Replacing the long-range repulsion in a C₁₂H₈ hydrocarbon with two squares and one hexagon by a short-range lower bound

The molecule is C₁₂H₈, with the SMILES C=C1C(=C)C2=CC=C2C2=C1C=C2. Its 12 carbons, numbered in that order, have one π orbital each, and the 14 bonds are 1–2–3–4, 5–6–…–12, 2–10, 3–5, 5–8 and 9–12. The Hamiltonian is H = −Σ tᵢⱼhᵢⱼ + U Σ nᵢ↑nᵢ↓ + Σ Vᵢⱼ(nᵢ − 1)(nⱼ − 1), where hᵢⱼ = Σσ (c†ᵢσ cⱼσ + h.c.) hops along a bond. The hopping tᵢⱼ is 2.6 eV on 1–2 and 3–4, 2.2 eV on 2–3, 2–10, 3–5 and 8–9, and 2.4 eV on the other bonds, with U = 11.13 eV. The geometry is idealized as flat, with bonds of 1.4 Å, regular rings and radial bonds from the rings. The last sum has each pair of atoms once. At r Å apart, Vᵢⱼ is the Mataga–Nishimoto form U/(1 + Ur/14.4) rounded to 0.01 eV, which at the shortest distances gives 5.35 eV at 1.40 Å, 4.40 eV at 1.98 Å and 3.87 eV at 2.425 Å.

E₀ is the lowest energy of this finite Pariser–Parr–Pople model with 12 π electrons. How much of the repulsion can a short-range model keep, while staying below it as an operator?

Bounds are rounded outwards (lower ones down, upper ones up), and the uniform repulsion W is rounded down. Errors come from the printed numbers.

Up to one-body terms the repulsion is ½Σᵢⱼ Vᵢⱼnᵢnⱼ, with Vᵢᵢ = U. Its rows for inequivalent atoms are:
atom 1: 11.13, 5.35, 3.87, 3.52, 2.88, 2.26, 2.13, 2.62, 2.88, 3.87, 3.10, 2.54
atom 2: 5.35, 11.13, 5.35, 3.87, 3.87, 2.81, 2.68, 3.52, 3.87, 5.35, 3.60, 3.10
atom 5: 2.88, 3.87, 5.35, 3.87, 11.13, 5.35, 4.40, 5.35, 3.87, 3.52, 2.68, 2.81
atom 6: 2.26, 2.81, 3.60, 3.10, 5.35, 11.13, 5.35, 4.40, 3.10, 2.68, 2.21, 2.41
atom 7: 2.13, 2.68, 3.10, 2.54, 4.40, 5.35, 11.13, 5.35, 3.60, 2.81, 2.41, 2.81
atom 8: 2.62, 3.52, 3.87, 2.88, 5.35, 4.40, 5.35, 11.13, 5.35, 3.87, 3.10, 3.60

Put xᵢ = nᵢ − 1, so that Σxᵢ = 0; all eigenvalues below are on such neutral vectors. If V − W is positive semidefinite on them, dropping ½x·(V − W)x can only lower the energy. This is Onsager's argument, and it leaves the repulsion W and a one-body potential. The simpler model's ground state, tried in the full H, also gives an upper bound. A uniform on-site W can be as large as V's least eigenvalue, 4.383 eV, whose charge pattern is (0.11, −0.36, 0.36, −0.11, −0.37, 0.19, −0.19, 0.38, −0.38, 0.37, −0.19, 0.19). With W = 4.38 eV, the dropped term's mean in H's numerical ground state is spread over V's eigenvectors as follows.

eigenvalue v | ⟨x²⟩ along it | ½(v − 4.38)⟨x²⟩
4.383 | 0.4940 | 0.001
4.756 | 0.4097 | 0.077
4.803 | 0.4718 | 0.100
5.674 | 0.3829 | 0.248
5.738 | 0.3510 | 0.238
6.214 | 0.2930 | 0.269
6.869 | 0.2820 | 0.351
7.696 | 0.2576 | 0.427
8.220 | 0.1253 | 0.241
13.298 | 0.0661 | 0.295
14.662 | 0.0640 | 0.329

A small semidefinite program then chooses, for each of three ranges, a W that is positive semidefinite on neutral vectors and makes that mean nearly least, and V − W ⪰ 0 is checked exactly after rounding. The table has one entry of each symmetry class where some W isn't 0.

atom or pair | V | W on-site | W up to one bond | W up to two bonds
1 | 11.13 | 6.16 | 6.69 | 6.82
2 | 11.13 | 3.86 | 5.99 | 6.30
5 | 11.13 | 4.22 | 5.61 | 7.00
6 | 11.13 | 4.86 | 6.65 | 7.96
7 | 11.13 | 4.88 | 6.69 | 8.03
8 | 11.13 | 4.16 | 5.69 | 6.79
1–2 | 5.35 | 0 | 0.87 | 0.96
2–3 | 5.35 | 0 | 0.70 | 1.20
2–10 | 5.35 | 0 | 0.69 | 1.10
5–6 | 5.35 | 0 | 0.62 | 1.91
5–8 | 5.35 | 0 | 0.40 | 1.36
6–7 | 5.35 | 0 | 1.17 | 2.44
7–8 | 5.35 | 0 | 0.66 | 1.89
8–9 | 5.35 | 0 | 0.76 | 1.11
1–3 | 3.87 | 0 | 0 | 0.18
1–10 | 3.87 | 0 | 0 | 0.32
2–5 | 3.87 | 0 | 0 | 0.26
2–9 | 3.87 | 0 | 0 | 0.12
2–11 | 3.60 | 0 | 0 | −0.01
5–7 | 4.40 | 0 | 0 | 1.20
5–9 | 3.87 | 0 | 0 | 0.10
6–8 | 4.40 | 0 | 0 | 1.02
7–9 | 3.60 | 0 | 0 | 0.28

Each interacting model's energy is certified by Barta's inequality in Lieb's cone of spin-reflection-positive states, in about 13 s. The best determinant found, which breaks spin symmetry with |n↑ − n↓| up to 0.69, gives −20.075 eV, which is 1.855 eV above the last row's upper bound. Errors are measured from that bound, as shares of this correlation energy.

W | largest eigenvalue of V − W | dropped term's mean in H's state | Σ⟨nᵢ↑nᵢ↓⟩ in the simpler model | E₀ ≥ | E₀ ≤ | lower bound's error
none (Hartree) | 14.66 | 9.577 | degenerate | −35.432 | – | 728%
uniform on-site | 10.28 | 2.576 | 1.96 | −24.923 | −21.412 | 161%
on-site | 10.00 | 2.198 | 1.90 | −24.476 | −21.503 | 137%
up to one bond | 6.93 | 0.805 | 1.72 | −22.810 | −21.844 | 47%
up to two bonds | 3.87 | 0.438 | 1.65 | −22.388 | −21.910 | 25%
all of V | 0.00 | 0.000 | 1.60 | −21.931 | −21.930 | –

Cutting V off in the fluctuations x, while keeping the one-body potential, isn't safe. Taking U alone or U and the bonds' Vᵢⱼ as W leaves least eigenvalues of −6.75 and −7.99 eV in V − W, and gives energies of about −15.565 and −24.400 eV, the first of which is above E₀.